He₂³⁺ at a bond length of 2 in a magnetic field of 10, m = −1: a lower bound from the local energy, built term by term

An electron moves around two fixed nuclei on the z axis: A, of charge 2, at z = −1, and B, of charge 2, at z = 1. Its distances are a from A, b from B and ρ from the axis. A magnetic field of strength 10 is parallel to z. In the symmetric gauge, and with spin left out, it adds 10²/8 times the squared distance from the axis, and 10/2 times the angular momentum about it. E is the lowest level with angular momentum −1 about the z axis. In atomic units, without the constant Coulomb energy between A and B,
  H = −∇²/2 + V, with V = −2/a − 2/b − 5 + 25ρ²/2.
A large variational calculation gives E ≈ 1.12504 (computed), and the continuum for this symmetry starts at 5. The task is to prove a lower bound without a basis set.

Use the prolate spheroidal coordinates λ = (a + b)/2 and μ = (a − b)/2, and let p = λ² − μ², so that λ ≥ 1, −1 ≤ μ ≤ 1 and V = 25(1 − μ²)(λ² − 1)/2 − 5 − 4λ/p. The lowest state is unique and has no nodes beyond those that its symmetry forces, so it is χ times a function of λ and μ that is even in μ, where χ = x − iy. As ∇²χ = 0, ∇²(χf) = χΔf, where Δf = ∇²f + 2∇χ·∇f/χ. Then
  |∇λ|² = (λ² − 1)/p, |∇μ|² = (1 − μ²)/p, ∇λ·∇μ = 0, Δλ = 4λ/p, Δμ = −4μ/p.

The local energy of φ = χ exp(−S) is
  W = Hφ/φ = V + ΔS/2 − |∇S|²/2.
For any state ψ of this form, integration by parts gives ⟨ψ|H − W|ψ⟩ = ∫|∇ψ − ψ∇φ/φ|²/2 ≥ 0, so E ≥ inf W (Barta's inequality). Here S must be finite inside the region. It may have cusps, but no kink across a surface, which would add a delta function to W. W is concave in the coefficients of S, so optimizing them is a convex problem with one constraint for each configuration, and only a few constraints are active. Adding a multiple of f to S changes W at the rate Δf/2 − ∇S·∇f. It can raise the best bound by at most its coefficient times the sum of these rates, weighted by the active constraints' Lagrange multipliers. Limits are for ε → 0⁺. Where W diverges, the constraint is that its leading coefficient is not negative, and the rates are those of that coefficient. The rates use the printed coefficients. Multipliers and optimized values are only computed. The multipliers add up to 1, apart from those where W diverges, and negligible ones are left out. “Proved” means that W ≥ the bound, with its denominators cleared, was verified rigorously for all configurations by Bernstein subdivision. Proved bounds are rounded down, and the gaps and their percentages come from the bounds and E as printed.

Start with S = αλ, for which
  W = −α²(λ² − 1)/(2p) + 25(1 − μ²)(λ² − 1)/2 − 5 + 2(α − 2)λ/p.
With α = 2, E ≥ −7 is proved, which leaves a gap of 8.1 to the computed E.
At the optimum, the active constraints are:
  (1) λ = 1.5, μ = 1 (on the axis, 0.50 from B): W = −0.5α² + 2.4α − 9.8, multiplier 0.83
  (2) λ = 1/ε + 1, μ = 1 (far away, on the axis, on the side of B): W → −α²/2 − 5, multiplier 0.17

Each new term comes from a scan of simple ones, with constants sized from the variational wave function. Every candidate in turn is added, with all the coefficients roughly optimized, and one is picked by how much of the gap it closes, with a penalty for a long Δf. The other candidates shown are sampled afterwards, favouring those that gain, but leaving out any that beat it or nearly tie. Pairs of the candidates shown are tried too, though some may be skipped. A pair is kept only if it looks clearly better than those tried that include the term picked and have no tiny coefficient. The search also tries dropping a term that it added earlier, or changing any constant in it. These tries are reported only when they are adopted.

Round 1. About 45 candidates are tried for a term βf, including these:
  f = μ²(1 − μ²)(λ² − 1), Δf = −2(1 − λ² − 10μ² + 6λ²μ² + 13μ⁴ − 9λ²μ⁴)/p.
  f = (1 − μ²)(λ² − 1), Δf = 8.
  f = λ², Δf = 2(5λ² − 1)/p. It makes ε²W → −2β² at λ = 1/ε + 1, μ = 1, so β = 0.
  f = μ²/λ, Δf = 2(1/λ − μ²/λ³ − 6μ²/λ)/p.
One more from the sample is left out, because its weighted sum of rates is unreliable.
With all the coefficients optimized again:
  f | rates at (1), (2) | weighted sum | best β | bound
  μ²(1 − μ²)(λ² − 1) | 4, 4 | 4 | 1.7 | −2.9
  (1 − μ²)(λ² − 1) | 4, 4 | 4 | 1.9 | 0.2
  μ²/λ | −2.0, 0 | −1.7 | −0.57 | −6.5
Keep (1 − μ²)(λ² − 1), so that S = αλ + β(1 − μ²)(λ² − 1).
With β = 1.9 and α = 2, E ≥ 0.16 is proved, which leaves a gap of 0.97.
At the optimum, the active constraints are:
  (1) λ = 1.426, μ = 0.82 (0.61 from B): multiplier 1
  (2) λ = 1 + ε, μ = 1 (at B): εW → α − 2, multiplier 0.78

Round 2. About 45 candidates are tried for a term γf, including these:
  f = ln(0.5 + μ²), Δf = (2(1 − 5μ²)/(0.5 + μ²) + 4(μ⁴ − μ²)/(0.5 + μ²)²)/p.
  f = ln(0.1 + μ²), Δf = (2(1 − 5μ²)/(0.1 + μ²) + 4(μ⁴ − μ²)/(0.1 + μ²)²)/p.
  f = μ²/λ², Δf = 2(1/λ² − 3μ²/λ⁴ − 6μ²/λ²)/p.
  f = (1 − μ²)(λ² − 1)/(5 + λ)², Δf = (8(λ² − μ²)/(5 + λ)² + 16(λ − λ³ − λμ² + λ³μ²)/(5 + λ)³ + 6(1 − 2λ² − μ² + λ⁴ + 2λ²μ² − λ⁴μ²)/(5 + λ)⁴)/p.
  f = ln(λ² + μ²), Δf = 2(2 + 3λ² + 3μ²)/(λ² + μ²)².
With all the coefficients optimized again:
  f | rates at (1), (2) | weighted sum | best γ | bound
  ln(0.5 + μ²) | −0.63, −1.3 | −1.6 | −0.52 | 0.71
  ln(0.1 + μ²) | −1.1, −1.8 | −2.5 | −0.15 | 0.51
  μ²/λ² | 0.50, −4 | −2.6 | −0.30 | 0.51
  (1 − μ²)(λ² − 1)/(5 + λ)² | −0.0027, 0 | −0.0027 | −22 | 0.23
  ln(λ² + μ²) | −1.2, 0 | −1.2 | −0.58 | 0.66
Keep ln(0.5 + μ²), so that S = αλ + β(1 − μ²)(λ² − 1) + γ ln(0.5 + μ²).
With γ = −0.52, β = 2 and α = 1.4, E ≥ 0.69 is proved, which leaves a gap of 0.44.
At the optimum, the active constraints are:
  (1) λ = 1.342, μ = 0.73 (0.61 from B): multiplier 0.9
  (2) λ = 1.03, μ = 0 (in the midplane): multiplier 0.1
  (3) λ = 1 + ε, μ = 1 (at B): εW → α − 4γ/3 − 2, multiplier 0.12
Constraint (2) lies on μ = 0, where
  W = 2γ/λ² + 2(α − 2)/λ + 25(λ² − 1)/2 + 4β − 5 − (α + 2βλ)²(λ² − 1)/(2λ²).

Round 3. About 45 candidates are tried for a term δf, including these:
  f = ln(1 + λ² − μ²), Δf = (4(λ² − μ² − λ⁴ + μ⁴)/(1 + λ² − μ²)² − 2(2 − 5λ² − 5μ²)/(1 + λ² − μ²))/p.
  f = μ²/(5 + λ), Δf = (2(1 − 5μ²)/(5 + λ) − 4λμ²/(5 + λ)² + 2μ²(λ² − 1)/(5 + λ)³)/p.
  f = μ², Δf = 2(1 − 5μ²)/p.
  f = ln(0.5 + λ²), Δf = (2(5λ² − 1)/(0.5 + λ²) + 4(λ² − λ⁴)/(0.5 + λ²)²)/p.
  f = λμ⁴, Δf = 12λ(μ² − 2μ⁴)/p.
  f = μ²(1 − μ²)(λ² − 1)/λ, Δf = −2(1/λ − μ²/λ³ − λ − 12μ²/λ + μ⁴/λ³ + 9λμ² + 15μ⁴/λ − 12λμ⁴)/p.
  f = μ²/λ.
With all the coefficients optimized again:
  f | rates at (1), (2), (3) | weighted sum | best δ | bound
  ln(1 + λ² − μ²) | −0.81, 1.2, 4 | −0.13 | no gain (meaning under about 1% of what is left to gain)
  μ²/(5 + λ) | 0.060, 0.16, −0.36 | 0.027 | 0.76 | 0.72
  μ² | 0.34, 0.94, −2 | 0.16 | 0.13 | 0.72
  ln(0.5 + λ²) | −0.57, 2.1, 1.3 | −0.15 | −0.57 | 0.76
  λμ⁴ | 1.4, 0, −3 | 0.9 | 0.091 | 0.76
  μ²(1 − μ²)(λ² − 1)/λ | −0.68, 0.056, 0 | −0.61 | −0.32 | 0.87
  μ²/λ | 0.50, 0.92, −3 | 0.18 | 0.092 | 0.72
Keep μ²(1 − μ²)(λ² − 1)/λ, so that S = αλ + β(1 − μ²)(λ² − 1) + γ ln(0.5 + μ²) + δμ²(1 − μ²)(λ² − 1)/λ.
With δ = −0.3, γ = −0.46, β = 2.06 and α = 1.43, E ≥ 0.86 is proved, which leaves a gap of 0.27.
At the optimum, the active constraints are:
  (1) λ = 1.338, μ = 0.74 (0.60 from B): multiplier 0.55
  (2) λ = 1.2, μ = 0 (in the midplane): multiplier 0.35
  (3) λ = 1.26, μ = 0.985 (0.28 from B): multiplier 0.1

Round 4. About 45 candidates are tried for a term ηf, including these:
  f = ln(5 + λ²), Δf = (2(5λ² − 1)/(5 + λ²) + 4(λ² − λ⁴)/(5 + λ²)²)/p.
  f = (1 − μ²)(λ² − 1)/λ², Δf = 2(3/λ⁴ + 2/λ² − 3μ²/λ⁴ − 1 − 6μ²/λ² + 5μ²)/p.
  f = ln(0.1 + μ²).
  f = μ²(1 − μ²)(λ² − 1).
With all the coefficients optimized again:
  f | rates at (1), (2), (3) | weighted sum | best η | bound
  ln(5 + λ²) | −0.061, −0.078, 1.1 | 0.049 | 2.4 | 0.954
  (1 − μ²)(λ² − 1)/λ² | −0.47, −0.98, 2.3 | −0.37 | −0.11 | 0.903
  ln(0.1 + μ²) | −0.59, 6.9, −5.7 | 1.5 | 0.025 | 0.889
  μ²(1 − μ²)(λ² − 1) | −0.67, 0.31, 3.4 | 0.08 | 0.30 | 0.882
Keep ln(5 + λ²), so that S = αλ + β(1 − μ²)(λ² − 1) + γ ln(0.5 + μ²) + δμ²(1 − μ²)(λ² − 1)/λ + η ln(5 + λ²).
With η = 2.4, δ = −0.34, γ = −0.436, β = 2.015 and α = 0.62, E ≥ 0.952 is proved, which leaves a gap of 0.17.
At the optimum, the active constraints are:
  (1) λ = 1.39, μ = 0.68 (0.71 from B): multiplier 0.5
  (2) λ = 1.15, μ = 0 (in the midplane): multiplier 0.35
  (3) λ = 2, μ = 1 (on the axis, 1.0 from B): multiplier 0.14
  (4) λ = 1.03, μ = 1 (on the axis, 0.030 from B): multiplier 0.01
Constraint (3) lies on μ = 1, where
  W = 4δ/λ + 4β − 5 + η/(5 + λ²) + 4ηλ²/((5 + λ²)(λ² − 1)) − 2ηλ²/(5 + λ²)² − 8γ/(3(λ² − 1)) + 2(α − 2)λ/(λ² − 1) − (α + 2ηλ/(5 + λ²))²/2.

Round 5. Try other constants in the term ln(0.5 + μ²), written as ln(k + μ²):
  k = 0.1: 0.601
  k = 0.2: 0.771
  k = 1: 0.988
  k = 3: 0.934
Keep k = 1, so that S = αλ + β(1 − μ²)(λ² − 1) + γ ln(1 + μ²) + δμ²(1 − μ²)(λ² − 1)/λ + η ln(5 + λ²).
With η = 3, δ = −0.4, γ = −0.72, β = 2.024 and α = 0.31, E ≥ 0.984 is proved, which leaves a gap of 0.14.
At the optimum, the active constraints are:
  (1) λ = 1.317, μ = 0.61 (0.71 from B): multiplier 0.76
  (2) λ = 2.05, μ = 1 (on the axis, 1.1 from B): multiplier 0.13
  (3) λ = 1, μ = 0.84 (between A and B, 0.16 from B): multiplier 0.06
  (4) λ = 1, μ = 0 (between A and B, in the midplane): W = 2α + 4β + γ + 2η/3 − 9, multiplier 0.05
Constraint (3) lies on λ = 1, where
  W = 4β − 5 + 4δμ² + γ/(1 + μ²) − 4γμ²/((1 + μ²)(1 − μ²)) − 2(γ² + γ)μ²/(1 + μ²)² + 2(3α + η − 6)/(3(1 − μ²)).

Round 6. About 40 candidates are tried for a term ζf, including these:
  f = 1/(4 + μ) + 1/(4 − μ), Δf = (4μ/(4 + μ)² + 2(1 − μ²)/(4 + μ)³ − 4μ/(4 − μ)² + 2(1 − μ²)/(4 − μ)³)/p.
  f = λ². It makes ε²W → −2ζ² at λ = 1/ε + 1, μ = 1, so ζ = 0.
  f = ln(0.5 + λ + μ) + ln(0.5 + λ − μ), Δf = (4(λ − μ)/(0.5 + λ + μ) + (μ² − λ²)/(0.5 + λ + μ)² + 4(λ + μ)/(0.5 + λ − μ) + (μ² − λ²)/(0.5 + λ − μ)²)/p.
  f = ln(0.5 + λ² − μ²), Δf = (4(λ² − μ² − λ⁴ + μ⁴)/(0.5 + λ² − μ²)² − 2(2 − 5λ² − 5μ²)/(0.5 + λ² − μ²))/p.
  f = 1/(0.5 + λ + μ) + 1/(0.5 + λ − μ), Δf = (4(μ − λ)/(0.5 + λ + μ)² + 2(λ² − μ²)/(0.5 + λ + μ)³ − 4(λ + μ)/(0.5 + λ − μ)² + 2(λ² − μ²)/(0.5 + λ − μ)³)/p.
  f = μ²(1 − μ²)(λ² − 1).
  f = (1 − μ²)(λ² − 1)/λ².
With all the coefficients optimized again:
  f | rates at (1), (2), (3), (4) | weighted sum | best ζ | bound
  1/(4 + μ) + 1/(4 − μ) | 0.0272, −0.0444, −0.247, 0.0313 | 0.0016 | no gain
  ln(0.5 + λ + μ) + ln(0.5 + λ − μ) | −1.27, −0.360, 17.4, 2.22 | 0.14 | 0.046 | 0.991
  ln(0.5 + λ² − μ²) | −1.6, −0.41, 24, 2 | 0.27 | 0.019 | 0.990
  1/(0.5 + λ + μ) + 1/(0.5 + λ − μ) | 1.3, 0.26, −24, −1.2 | −0.48 | −0.035 | 0.994
  μ²(1 − μ²)(λ² − 1) | −0.59, 4, 2.8, 0 | 0.24 | 0.23 | 1.015
  (1 − μ²)(λ² − 1)/λ² | −1.0, 0.95, 4, 4 | −0.20 | −0.039 | 0.993
Keep μ²(1 − μ²)(λ² − 1), so that S = αλ + β(1 − μ²)(λ² − 1) + γ ln(1 + μ²) + δμ²(1 − μ²)(λ² − 1)/λ + η ln(5 + λ²) + ζμ²(1 − μ²)(λ² − 1).
With ζ = 0.2, η = 3, δ = −0.68, γ = −0.71, β = 1.99 and α = 0.38, E ≥ 1.009 is proved, which leaves a gap of 0.12.

In all, S = 0.38λ + 1.99(1 − μ²)(λ² − 1) − 0.71 ln(1 + μ²) − 0.68μ²(1 − μ²)(λ² − 1)/λ + 3 ln(5 + λ²) + 0.2μ²(1 − μ²)(λ² − 1)
gives E ≥ 1.009. The gap is 1.4% of the first one, and 3.0% of the binding energy. Optimized, all the terms give 1.015, and leaving out one that was added earlier would give:
  without (1 − μ²)(λ² − 1): −2.8
  without ln(1 + μ²): 0.34
  without μ²(1 − μ²)(λ² − 1)/λ: 0.89
  without ln(5 + λ²): 0.941